Periodic minorants for the fluxonium potential 0.5φ² − 10 cos φ − 5 cos 2φ

A Josephson junction shunted by an inductor, at zero flux, has H = 4n² + V in units of its charging energy, with V = 0.5φ² − 10 cos φ − 5 cos 2φ. Here n = −i d/dφ, and φ runs over the whole line. Bound the two lowest levels, E₀ and E₁.

Bounds, including those on π² and E₁ − E₀, are rounded outwards (lower ones down, upper ones up). Gaps come from the printed numbers.

Replacing the cosines by −15 leaves an oscillator of frequency √8, so E₀ ≥ −13.59 and E₁ ≥ −10.76. To do better, take a whole number M, put z = cos(φ/M), and keep the first J of the positive terms in φ² = M²[2(1 − z) + (1/3)(1 − z)² + (4/45)(1 − z)³ + …], for |φ| ≤ πM. Neumann cuts at ±πM only lower the levels, so in each parity the lesser of the inner level and the least V outside is a lower bound. With M = 3, V > 29.1 outside, as π² > 9.8, and J = 1 gives V ≥ −160z⁶ + 240z⁴ − 40z³ − 90z² + 21z + 14 inside. The inner problem's lowest even and odd states ψ have the sign of a factor G, so μₜ = ∫zᵗGψ dφ are moments of a positive measure (Handy and Bessis). Write (H − E)Gh(z) = GR, with primes for d/dz. Then ∫GRψ dφ = 0 is their recursion.
For E₀, with G = 1 and μ₀ = 1:
  R = ((4/9)z² − 4/9)h″ + (4/9)zh′ + (−160z⁶ + 240z⁴ − 40z³ − 90z² + 21z + 14 − E)h
  −160μₜ₊₆ + 240μₜ₊₄ − 40μₜ₊₃ − 90μₜ₊₂ + 21μₜ₊₁ + [(2/9)(2t² + 63) − E]μₜ − (4/9)t(t − 1)μₜ₋₂ = 0
  μ₆ = (14 − E + 21μ₁ − 90μ₂ − 40μ₃ + 240μ₄)/160
  μ₇ = (130μ₁ − 9Eμ₁ + 189μ₂ − 810μ₃ − 360μ₄ + 2160μ₅)/1440
  μ₈ = (362 − 27E + 567μ₁ − 2146μ₂ − 18Eμ₂ − 702μ₃ + 4860μ₄ − 720μ₅)/2880
At E = −8.5,
  h = z⁸ − 5z⁶ + 4z⁵ + 5.5z⁴ − 10.3z³ + 6.61z² − 2.106z + 0.3106
  h′ = 8z⁷ − 30z⁵ + 20z⁴ + 22z³ − 30.9z² + 13.22z − 2.106
  h″ = 56z⁶ − 150z⁴ + 80z³ + 66z² − 61.8z + 13.22
  R = −160z¹⁴ + 1040z¹² − 680z¹¹ − 2170z¹⁰ + 2829z⁹ + (54301/90)z⁸ − 2820.04z⁷ + (2970709/2250)z⁶ + (183197/450)z⁵ − (1902997/4500)z⁴ + (8348/1125)z³ + (106133/1800)z² − (26872/1875)z + 20033/18000
R is positive for −1 < z < 1. As h > 0 too, the local energy E + R/h exceeds E, and E₀ > −8.5 (Barta).
For E₁, with G = sin(φ/6) and μ₀ = 1:
  R = ((4/9)z² − 4/9)h″ + ((8/9)z + 4/9)h′ + (−160z⁶ + 240z⁴ − 40z³ − 90z² + 21z + 127/9 − E)h
  −160μₜ₊₆ + 240μₜ₊₄ − 40μₜ₊₃ − 90μₜ₊₂ + 21μₜ₊₁ + [(1/9)(4t² + 4t + 127) − E]μₜ + (4/9)tμₜ₋₁ − (4/9)t(t − 1)μₜ₋₂ = 0
  μ₆ = (127 − 9E + 189μ₁ − 810μ₂ − 360μ₃ + 2160μ₄)/1440
  μ₇ = (4 + 135μ₁ − 9Eμ₁ + 189μ₂ − 810μ₃ − 360μ₄ + 2160μ₅)/1440
  μ₈ = (365 − 27E + 583μ₁ − 2128μ₂ − 18Eμ₂ − 702μ₃ + 4860μ₄ − 720μ₅)/2880
At E = 0,
  h = z⁸ − 2z⁵ − 0.5z⁴ + 2.6z³ − 0.3z² − 1.07z + 0.46
  h′ = 8z⁷ − 10z⁴ − 2z³ + 7.8z² − 0.6z − 1.07
  h″ = 56z⁶ − 40z³ − 6z² + 15.6z − 0.6
  R = −160z¹⁴ + 240z¹² + 280z¹¹ − 10z¹⁰ − 875z⁹ + (487/9)z⁸ + (44944/45)z⁷ − (12217/45)z⁶ − (48977/90)z⁵ + (19697/90)z⁴ + (6257/45)z³ − 62.77z² − 13.59z + 2827/450
R is positive for −1 < z < 1, with minimum 0.0020 at z ≈ 0.855. Also h > 0, so E₁ > 0.

The table has the best bounds found for other M and J too, each with an exactly checked h. Diagonalization guides the choice of M, E and the highest moment, and the times leave out the lower orders run first. The gap is from E₀'s lower bound to its best upper bound, which is given below, relative to E₁ − E₀ ≈ 12.2.

M | J | highest moment in either parity | E₀ ≥ | E₁ ≥ | gap | seconds
3 | 1 | 32 | −7.9043 | 4.272 | 1.3×10⁻⁴ | 1
3 | 2 | 40 | −7.902717 | 4.2901 | 4.2×10⁻⁶ | 2
4 | 1 | 40 | −7.90359 | 4.280 | 7.6×10⁻⁵ | 2
4 | 3 | 48 | −7.9026695 | 4.291485 | 3.4×10⁻⁷ | 3
5 | 4 | 56 | −7.9026684 | 4.2915161 | 2.5×10⁻⁷ | 7
6 | 8 | 64 | −7.9026672 | 4.2915162 | 1.6×10⁻⁷ | 12

For M = 4 and J = 3 the potential is (−28800z⁸ + 57600z⁶ − 39600z⁴ − 32z³ + 11016z² − 1056z + 197)/45. Moments up to z⁸, z¹², z¹⁶, z²⁰, z²⁴, z³² and z⁴⁰ give E₀ ≥ −15.1, −9.8, −8.45, −8.02, −7.922, −7.90300 and −7.9026695.

From above, a Gaussian of variance v, and φ times it, have the energies
  1/v + 0.5v − 10 exp(−0.5v) − 5 exp(−2v)
  3/v + 1.5v − 10(1 − v) exp(−0.5v) − 5(1 − 4v) exp(−2v)

oscillator states of each parity | v | E₀ ≤ | E₁ ≤
1 | 0.3 | −7.867 | 4.98
4 | 0.3 | −7.90203 | 4.335
12 | 0.4 | −7.9026653 | 4.291537
45 | 0.6 | −7.9026653 | 4.2915188

So the best bounds put the transition energy E₁ − E₀ in [12.1941815, 12.1941860].